Moment hierarchy for the spin-1 Heisenberg model on the pendant-spin Cairo pentagonal lattice, J = (1, 1, −0.8, 0.2)

Spins 1 sit on the infinite Cairo pentagonal lattice with one extra site hanging from every site. Its 2D cell has twelve sites (A1, A2, B1 to B4, C1, C2, D1 to D4), and B3(1,0) is B3 shifted by (1,0) cells. Each cell's 16 bonds form four symmetry classes:
class 1, J₁ = 1: A1–B1, A1–B2, A1–B3(1,0), A1–B4, A2–B1(0,1), A2–B2(−1,1), A2–B3, A2–B4 (making a connected net)
class 2, J₂ = 1: B1–B3, B2–B4(0,−1) (making dimers)
class 3, J₃ = −0.8: A1–C1, A2–C2 (to the pendant sites, making dimers)
class 4, J₄ = 0.2: B1–D3, B2–D4, B3–D1, B4–D2 (to the pendant sites, making dimers)
H = Σ J Sᵢ·Sⱼ counts each bond once, with ħ = 1. Bound the ground-state energy per site, e.

Bounds and proved ranges are rounded outwards (lower ends down, upper ends up). Gaps and percentages come from the printed numbers.

Let c₁, c₂, c₃, c₄ be the means of ⟨S·S⟩ over each class. Then e = (2/3)c₁ + (1/6)c₂ − (2/15)c₃ + (1/15)c₄. Adding angular momenta shows −c₃ ≥ −1 on a bond, 2c₁ + c₂ ≥ −4 on a three-arm star (B1, A1, B3, A2(0,−1)), 4c₁ ≥ −5 on a four-arm star (A1, B1, B2, B4, B3(1,0)) and 2c₁ + c₂ + c₄ ≥ −5 on a four-arm star (B1, A1, B3, D3, A2(0,−1)). Multiplying by 2/15, 0.1, 1/12 and 1/15 and summing gives e ≥ −1.2834.

Any state bounds e from above. These repeat a unit along the given cell vectors, perhaps with commuting or disjoint gates on top, so that interval arithmetic can evaluate them on the infinite lattice.
optimized unit | repeated by | e ≤
24 unentangled spins | (1,1) (1,−1) | −0.8380
24 spins with 32 commuting gates exp(−iθSᶻSᶻ), one a bond, in local axes | (1,1) (1,−1) | −0.9583
one 10-site, one 4-site and ten 1-site clusters | (1,1) (1,−1) | −0.9278
one 10-site, one 4-site and ten 1-site clusters joined by five 3-site gates | (1,1) (1,−1) | −0.9703

The matrix ⟨P†Q⟩ over any list of operators is positive semidefinite in every state. A ground state averaged over symmetries keeps its energy, so entries can be equated under translations and 8 point operations, and many vanish or coincide by spin symmetries and time reversal. Optimizing over the remaining entries, or moments, is a semidefinite program, whose dual certificate is verified in interval arithmetic. Lists are centred on A1, B1, C1 and D1, with 1 included, and reach is the sum of an operator's sites' distances from the centre, in bonds. For example, with A1, B1, C1 as sites 0 to 2, the matrix's real part, summed over components, includes
P \ Q | S₀ | S₁ | S₂ | iS₀×S₁ | iS₀×S₂
S₀ | 2 | c₁ | c₃ | −c₁ | −c₃
S₁ | c₁ | 2 | ⟨S₁·S₂⟩ | c₁ | 0
S₂ | c₃ | ⟨S₁·S₂⟩ | 2 | 0 | c₃
iS₀×S₁ | −c₁ | c₁ | 0 | 4 − c₁ − ⟨(S₀·S₁)²⟩ | 2⟨S₁·S₂⟩ − Re⟨(S₀·S₁)(S₀·S₂)⟩
iS₀×S₂ | −c₃ | 0 | c₃ | 2⟨S₁·S₂⟩ − Re⟨(S₀·S₁)(S₀·S₂)⟩ | 4 − c₃ − ⟨(S₀·S₂)²⟩

rung | operators added (how many at each centre) | moments | e ≥ | relative gap to −0.9703 | uncertified c₁, c₂, c₃, c₄ | seconds
1 | Sᵢ to reach 1 (6+5+2+2) | 11 | −2.0667 | 113% | −2.00, −2.00, 2.00, −2.00 | <0.1
2 | Sᵢ to reach 3 (38+36+18+16) | 107 | −1.6762 | 73% | −1.41, −2.00, 2.00, −2.00 | <0.1
3 | Sᵢ·Sⱼ on bonds to reach 4 (21+18+5+4) | 174 | −1.6762 | 73% | −1.41, −2.00, 2.00, −2.00 | 0.1
4 | Sᵢ×Sⱼ on bonds to reach 4 (21+18+5+4) | 283 | −1.0693 | 10% | −0.99, −1.27, 0.94, −1.06 | 0.2
5 | rank-2 SᵢSⱼ on bonds to reach 4 (21+18+5+4) | 283 | −1.0693 | 10% | −0.99, −1.27, 0.94, −1.06 | 0.2
6 | products of spins two steps apart to reach 3 (90+69+12+9) | 973 | −1.0459 | 7.8% | −0.97, −1.27, 0.90, −1.03 | 0.8
7 | three-spin products to reach 2 (40+24+0+0) | 1214 | −1.0370 | 6.9% | −0.96, −1.25, 0.90, −1.03 | 1
8 | Sᵢ to reach 4 (66+63+38+36); Sᵢ·Sⱼ on bonds to reach 7 (77+73+41+38); Sᵢ×Sⱼ on bonds to reach 8 (81+77+45+43); rank-2 SᵢSⱼ on bonds to reach 7 (77+73+41+38); three-spin products to reach 3 (88+68+16+12) | 4458 | −1.0249 | 5.6% | −0.94, −1.26, 0.91, −1.03 | 39
Rank 2 is the symmetric traceless part of the tensor product, and pairs two steps apart get all three products. Three-spin products live on connected triples, as Sᵢ(Sⱼ·Sₖ) and Sᵢ·(Sⱼ×Sₖ). The levels of a bond require −c₃ ≥ −1, but rungs 1, 2 and 3 have −2.00, −2.00 and −2.00. Rung 4 has −0.94.

Starting from rung 7's −1.0370, each group of operators is either dropped or extended by one shell, and the extensions' gains were used to choose rung 8:
operators | e ≥ if dropped | next reach (how many) | moments | e ≥ if extended
Sᵢ | −1.1064 | 4 (66+63+38+36) | 1757 | −1.0349
Sᵢ·Sⱼ on bonds | −1.0502 | 5 (41+38+17+15) | 1440 | −1.0367
Sᵢ×Sⱼ on bonds | −1.1060 | 5 (41+38+17+15) | 1664 | −1.0323
rank-2 SᵢSⱼ on bonds | −1.0370 | 5 (41+38+17+15) | 1890 | −1.0370
products of spins two steps apart | −1.0605 | 4 (186+174+66+51) | 2765 | −1.0322
three-spin products | −1.0459 | 3 (88+68+16+12) | 1902 | −1.0308
Dropping Sᵢ costs most, 0.0694 or 104% of that rung's gap. Of the extensions that were run, that of three-spin products gains most, 0.0062 or 9.3% of that rung's gap.

Rung 8 raises the −1.2834 worked out above to −1.0249, with a separate certificate that isn't printed. So −1.0249 ≤ e ≤ −0.9703, which is 0.1323 to 0.1869 below the unentangled state's −0.8380. Diagonalizing 12 sites with periods (1,0) (0,1) gives an uncertified −0.8640, which the upper bound rules out for the infinite lattice. Minimizing and maximizing a mean under rung 7 and e ≤ −0.9703 bounds it too.
symmetry-averaged mean | rung 8, uncertified | best trial state | proved range
c₁ | −0.937 | −0.851 | −1.126 to −0.746
c₂ | −1.262 | −1.318 | −1.693 to −0.135
c₃ | 0.911 | 0.895 | not run
c₄ | −1.025 | −0.958 | −1.537 to 0.160
S·S on A1–D2 (2 steps) | 0.649 | not run | −0.466 to 0.940
S·S on A1–B3 (2 steps) | 0.551 | not run | −0.351 to 0.750
S·S on A1–D1 (3 steps) | −0.635 | not run | ≥ −1.150
S·S on A1–C2 (3 steps) | 0.083 | not run | not run
S·S on A1–D2(1,0) (4 steps) | −0.570 | not run | not run

At other values of J₄, rung 7 and a state with commuting gates, its repeating unit and angles chosen afresh for each row, give these bounds, beside the rung's uncertified means:
J₄ | e ≥ | e ≤ | relative gap | c₁ | c₂ | c₃ | c₄ | S·S on A1–D2
−0.4 | −1.0929 | −1.0155 | 7.6% | −0.96 | −1.26 | 0.92 | 0.91 | −0.72
−0.2 | −1.0335 | −0.9538 | 8.4% | −0.96 | −1.28 | 0.91 | 0.87 | −0.68
0 | −0.9810 | −0.8927 | 9.9% | −0.97 | −1.30 | 0.90 | 0.00 | 0.00
0.4 | −1.1119 | −1.0323 | 7.7% | −0.95 | −1.18 | 0.90 | −1.21 | 0.70
0.6 | −1.1963 | −1.1128 | 7.5% | −0.94 | −1.11 | 0.90 | −1.32 | 0.72
1 | −1.3831 | −1.2880 | 7.4% | −0.92 | −0.98 | 0.89 | −1.47 | 0.73